Which excitation classes a density-matrix bound needs: SnO₂, (12e, 10o)

The model geometry is linear, with these bond lengths in Å: each Sn–O 1.82. H is the Coulomb Hamiltonian of 12 electrons in the 10 natural orbitals of a ¹Ag CASSCF/def2-SVP (core potential on Sn) solution, with 13 inner orbitals (5 ag, 1 b₁g, 1 b₂g, 1 b₃g, 3 b₁u, 1 b₂u, 1 b₃u) kept full. This finite model is defined by its integrals in double precision, and its lower bounds say nothing about the continuum.

Orbitals (D2h labels; main atomic weights; outer means beyond the valence shells):
1 (b₂u), 2 (b₃u): π(Sn–O); O 2p 75%, Sn 5p 24%
3 (ag): σ(Sn–O); Sn 5s 49%, O 2p 48%
4 (b₂g), 5 (b₃g): nonbonding π; O 2p 99%
6 (b₁u): σ(Sn–O); O 2p 88%, Sn 5p 10%
7 (ag): σ*(Sn–O); O 2p 50%, Sn 5s 42%
8 (b₂u), 9 (b₃u): π*(Sn–O); Sn 5p 70%, O 2p 24%
10 (b₁u): partly outer Sn pσ

The determinant Φ with occupations |2222220000⟩ lies at −362.7717 hartree. E is H's lowest singlet eigenvalue, in millihartree (mEh) from there, and −E will be called the correlation energy. If operators are sorted by whether each index is filled or empty in Φ, which classes tighten the lower bound?

Energy bounds are rounded outwards (lower ones down, upper ones up). The gaps and percentages that follow come from the printed numbers.

⟨H⟩ is linear in the one- and two-electron density matrices (the moments), so its minimum under conditions that every state obeys is a lower bound, here certified in interval arithmetic. The minimizing moments are called the optimum. With annihilators a, occupations n = a†a and their total N, ⟨B†B⟩ ≥ 0 for any linear combination B of monomials aa (D), a†a† (Q) or a†a (G). For aaa (T1) or a†aa (T2), the three-electron terms cancel in ⟨B†B + BB†⟩ ≥ 0. The moments are spin-invariant, and obey the sum rules ⟨X(N − 12)⟩ = ⟨XS_z⟩ = 0 for X = 1 or a†a.

Full CI (1,844 ¹Ag functions) gives a state Ψ with the leading weights |2222220000⟩ 0.863, |2222111100⟩ 0.018, |2221211010⟩ 0.018, |2222202000⟩ 0.017, |2221120110⟩ 0.011, |1212221100⟩ 0.0066 and occupations 1.970, 1.970, 1.962, 1.949, 1.949, 1.901, 0.118, 0.079, 0.079, 0.022. Ψ proves E ≤ −200.75 and is numerically exact, so a lower bound's gap to that is its own slack. DQG gives E ≥ −227.6 in 0.1 s, a gap of 26.85 mEh, or 13% of the correlation energy.

Write o for an annihilator on the filled orbitals 1, 2, 3, 4, 5 and 6, and v for one on the empty 7, 8, 9 and 10. The column Φ has ⟨B†B⟩, or ⟨B†B + BB†⟩, in Φ for a monomial B on distinct spin orbitals. Moments are uncertified. Barring one class of monomials from the B of DQG gives:
class | monomials | Φ | E ≥ without it | factor on the gap
oo (D) | C(12,2) = 66 | 1 | −230.3 | ×1.10
ov (D) | 12×8 = 96 | 0 | −228.2 | ×1.02
vv (D) | C(8,2) = 28 | 0 | −230.4 | ×1.10
o†o† (Q) | C(12,2) = 66 | 0 | −245.0 | ×1.65
o†v† (Q) | 12×8 = 96 | 0 | −238.5 | ×1.41
v†v† (Q) | C(8,2) = 28 | 1 | −241.0 | ×1.50
o†o (G) | 12×12 = 144 | 0 | −2321 | ×79.0
o†v (G) | 12×8 = 96 | 0 | −1386 | ×44.1
v†o (G) | 8×12 = 96 | 1 | −1093 | ×33.2
v†v (G) | 8×8 = 64 | 0 | −1173 | ×36.2

Without vv, the optimum violates D, for example on orbitals 3, 6 [σ(Sn–O)] and 10 [partly outer Sn pσ]. Take B₁ = a₃↓a₃↑, B₂ = a₆↓a₆↑ and B₃ = a₁₀↓a₁₀↑.
rounded mean of | Ψ | optimum
B₁†B₁ = n₃↑n₃↓ | 0.9678 | 0.9669
B₂†B₂ = n₆↑n₆↓ | 0.9222 | 0.9277
B₃†B₃ = n₁₀↑n₁₀↓ | 0.0017 | 0.0064
B₁†B₂ = a†₃↑a†₃↓a₆↓a₆↑ | 0.0085 | 0.0177
B₁†B₃ = a†₃↑a†₃↓a₁₀↓a₁₀↑ | −0.0225 | −0.0753
B₂†B₃ = a†₆↑a†₆↓a₁₀↓a₁₀↑ | −0.0284 | −0.0615
For B = B₁ + B₂ + 11B₃, the last column gives ⟨B†B⟩ = 0.9669 + 0.9277 + 121×0.0064 + 2×0.0177 − 22×0.0753 − 22×0.0615 = −0.3052, against 0.9929 in Ψ.

Without o†o†, the optimum violates Q, for example on orbitals 2 [π(Sn–O)], 4 [nonbonding π] and 9 [π*(Sn–O)]. Take B₁ = a†₉↑a†₉↓, B₂ = a†₂↑a†₂↓ and B₃ = a†₄↑a†₄↓.
rounded mean of | Ψ | optimum
B₁†B₁ = (1−n₉↑)(1−n₉↓) = 1 − n₉↑ − n₉↓ + n₉↑n₉↓ | 0.934 | 0.928
B₂†B₂ = (1−n₂↑)(1−n₂↓) = 1 − n₂↑ − n₂↓ + n₂↑n₂↓ | 0.004 | 0.007
B₃†B₃ = (1−n₄↑)(1−n₄↓) = 1 − n₄↑ − n₄↓ + n₄↑n₄↓ | 0.007 | 0.006
B₁†B₂ = a₉↓a₉↑a†₂↑a†₂↓ = a†₂↑a†₂↓a₉↓a₉↑ | −0.058 | −0.115
B₁†B₃ = a₉↓a₉↑a†₄↑a†₄↓ = a†₄↑a†₄↓a₉↓a₉↑ | −0.070 | −0.123
B₂†B₃ = a₂↓a₂↑a†₄↑a†₄↓ = a†₄↑a†₄↓a₂↓a₂↑ | 0.005 | −0.015
For B = B₁ + 3B₂ + 3B₃, the last column gives ⟨B†B⟩ = 0.928 + 9×0.007 + 9×0.006 − 6×0.115 − 6×0.123 − 18×0.015 = −0.653, against 0.355 in Ψ.

Without o†o, the optimum violates G, for example on orbitals 4, 5 [nonbonding π]. For B = a†₄↑a₅↑, B†B = (1−n₄↑)n₅↑ = n₅↑ − n₄↑n₅↑ has the mean 0.021 in Ψ, but −0.284 in that optimum.

Now add one three-index class to DQG. An eigenvalue is the least value of a condition's mean square over B with coefficients of norm 1, here at the DQG optimum (– if above −10⁻⁵).
class | monomials | Φ | eigenvalue | E ≥ | gap closed
ooo (T1) | C(12,3) = 220 | 1 | – | −227.6 | 0%
oov (T1) | C(12,2)×8 = 528 | 0 | −0.0037 | −226.2 | 5.2%
ovv (T1) | 12×C(8,2) = 336 | 0 | −0.0085 | −226.0 | 6.0%
vvv (T1) | C(8,3) = 56 | 1 | – | −227.6 | 0%
o†oo (T2) | 12×C(12,2) = 792 | 0 | −0.0031 | −227.3 | 1.1%
o†ov (T2) | 12×12×8 = 1152 | 0 | −0.010 | −224.5 | 12%
o†vv (T2) | 12×C(8,2) = 336 | 1 | – | −227.6 | 0%
v†oo (T2) | 8×C(12,2) = 528 | 1 | – | −227.6 | 0%
v†ov (T2) | 8×12×8 = 768 | 0 | −0.0061 | −226.7 | 3.4%
v†vv (T2) | 8×C(8,2) = 224 | 0 | – | −227.6 | 0%

Within o†ov, the DQG optimum violates T2, for example on orbitals 4, 5 [nonbonding π] and 8 [π*(Sn–O)]. Take B₁ = a†₄↓a₈↑a₄↑ and B₂ = a†₅↓a₈↑a₅↑ (braces are anticommutators).
rounded mean of | Ψ | DQG
{B₁†, B₁} = n₄↑(1−n₄↓)n₈↑ + (1−n₄↑)n₄↓(1−n₈↑) = n₄↓ − n₄↑n₄↓ + n₄↑n₈↑ − n₄↓n₈↑ | 0.0196 | 0.0210
{B₂†, B₂} = n₅↑(1−n₅↓)n₈↑ + (1−n₅↑)n₅↓(1−n₈↑) | 0.0020 | 0.0021
{B₁†, B₂} = [n₈↑ + (1−n₈↑)]a†₄↑a†₅↓a₅↑a₄↓ = a†₄↑a†₅↓a₅↑a₄↓ | −0.0008 | −0.0086
In the last column the cross term's size exceeds the Cauchy–Schwarz limit √(0.0210×0.0021) = 0.0066. For B = B₁ + 2B₂, ⟨B†B + BB†⟩ = 0.0210 + 4×0.0021 − 4×0.0086 = −0.0050, against 0.0244 in Ψ. Alone, this 2×2 block gains next to nothing.

Two classes in the same B also bring their cross terms. The best six of the 21 pairs within T1 or T2:
pair | their separate shares | E ≥ | gap closed
o†ov with v†vv | 12% and 0% | −219.14 | 32%
o†oo with v†ov | 1.1% and 3.4% | −221.5 | 23%
o†ov with v†ov | 12% and 3.4% | −222.0 | 21%
o†ov with v†oo | 12% and 0% | −222.0 | 21%
o†oo with o†ov | 1.1% and 12% | −223.4 | 16%
oov with ovv | 5.2% and 6.0% | −223.7 | 15%

Across o†ov and v†vv, the DQG optimum violates T2, for example on orbitals 2 [π(Sn–O)], 3 [σ(Sn–O)], 4 [nonbonding π], 6 [σ(Sn–O)], 7 [σ*(Sn–O)], 9 [π*(Sn–O)] and 10 [partly outer Sn pσ]. Take B₁ = a†₄↑a₁₀↑a₆↑, B₂ = a†₉↑a₁₀↑a₇↑ and B₃ = a†₂↑a₁₀↑a₃↑.
rounded mean of | Ψ | DQG
{B₁†, B₁} = (1−n₄↑)n₆↑n₁₀↑ + n₄↑(1−n₆↑)(1−n₁₀↑) = n₄↑ − n₄↑n₆↑ − n₄↑n₁₀↑ + n₆↑n₁₀↑ | 0.0369 | 0.0376
{B₂†, B₂} = n₇↑(1−n₉↑)n₁₀↑ + (1−n₇↑)n₉↑(1−n₁₀↑) | 0.0306 | 0.0225
{B₃†, B₃} = (1−n₂↑)n₃↑n₁₀↑ + n₂↑(1−n₃↑)(1−n₁₀↑) | 0.0158 | 0.0138
{B₁†, B₂} = [n₁₀↑ + (1−n₁₀↑)]a†₆↑a†₉↑a₇↑a₄↑ = a†₆↑a†₉↑a₇↑a₄↑ | 0.0240 | 0.0283
{B₁†, B₃} = [n₁₀↑ + (1−n₁₀↑)]a†₂↑a†₆↑a₄↑a₃↑ = a†₂↑a†₆↑a₄↑a₃↑ | 0.0009 | −0.0005
{B₂†, B₃} = [n₁₀↑ + (1−n₁₀↑)]a†₂↑a†₇↑a₉↑a₃↑ = a†₂↑a†₇↑a₉↑a₃↑ | −0.0113 | −0.0124
For B = B₁ − 2B₂ − B₃, the last column gives ⟨B†B + BB†⟩ = 0.0376 + 4×0.0225 + 0.0138 − 4×0.0283 + 2×0.0005 − 4×0.0124 = −0.0204, against 0.0321 in Ψ. Alone, this 3×3 block gives E ≥ −227.3, closing 1.1% of the gap.

Across o†oo and v†ov, the DQG optimum violates T2, for example on orbitals 1, 2 [π(Sn–O)], 5 [nonbonding π] and 8, 9 [π*(Sn–O)]. Take B₁ = a†₂↑a₅↑a₁↑ and B₂ = a†₉↑a₈↑a₅↑.
rounded mean of | Ψ | DQG
{B₁†, B₁} = n₁↑(1−n₂↑)n₅↑ + (1−n₁↑)n₂↑(1−n₅↑) = n₂↑ − n₁↑n₂↑ + n₁↑n₅↑ − n₂↑n₅↑ | 0.013 | 0.023
{B₂†, B₂} = n₅↑n₈↑(1−n₉↑) + (1−n₅↑)(1−n₈↑)n₉↑ | 0.013 | 0.003
{B₁†, B₂} = −[n₅↑ + (1−n₅↑)]a†₁↑a†₉↑a₈↑a₂↑ = −a†₁↑a†₉↑a₈↑a₂↑ | 0.011 | 0.015
In the last column the cross term's size exceeds the Cauchy–Schwarz limit √(0.023×0.003) = 0.008. For B = B₁ − 2B₂, ⟨B†B + BB†⟩ = 0.023 + 4×0.003 − 4×0.015 = −0.025, against 0.021 in Ψ. Alone, this 2×2 block gives E ≥ −227.2, closing 1.5% of the gap.

From the best pair, classes are added according to the eigenvalue that they expose at the last optimum.
added | eigenvalue | spin-adapted operators | E ≥ | gap over −E | DQG gap closed | seconds
o†ov, v†vv | −0.011 | 520 | −219.14 | 9.2% | 32% | 0.4
v†oo | −0.0078 | 724 | −213.99 | 6.6% | 51% | 0.5
v†ov | −0.0033 | 1012 | −211.14 | 5.2% | 61% | 1.1
o†oo | −0.0039 | 1318 | −205.79 | 2.5% | 81% | 2.0
o†vv | −0.0011 | 1450 | −203.29 | 1.3% | 91% | 2.0
ooo, oov, ovv, vvv | not calculated | 1900 | −203.29 | 1.3% | 91% | 2.4

With 27% of the operators, o†ov and v†vv bring 35% of what all of T1 and T2 bring.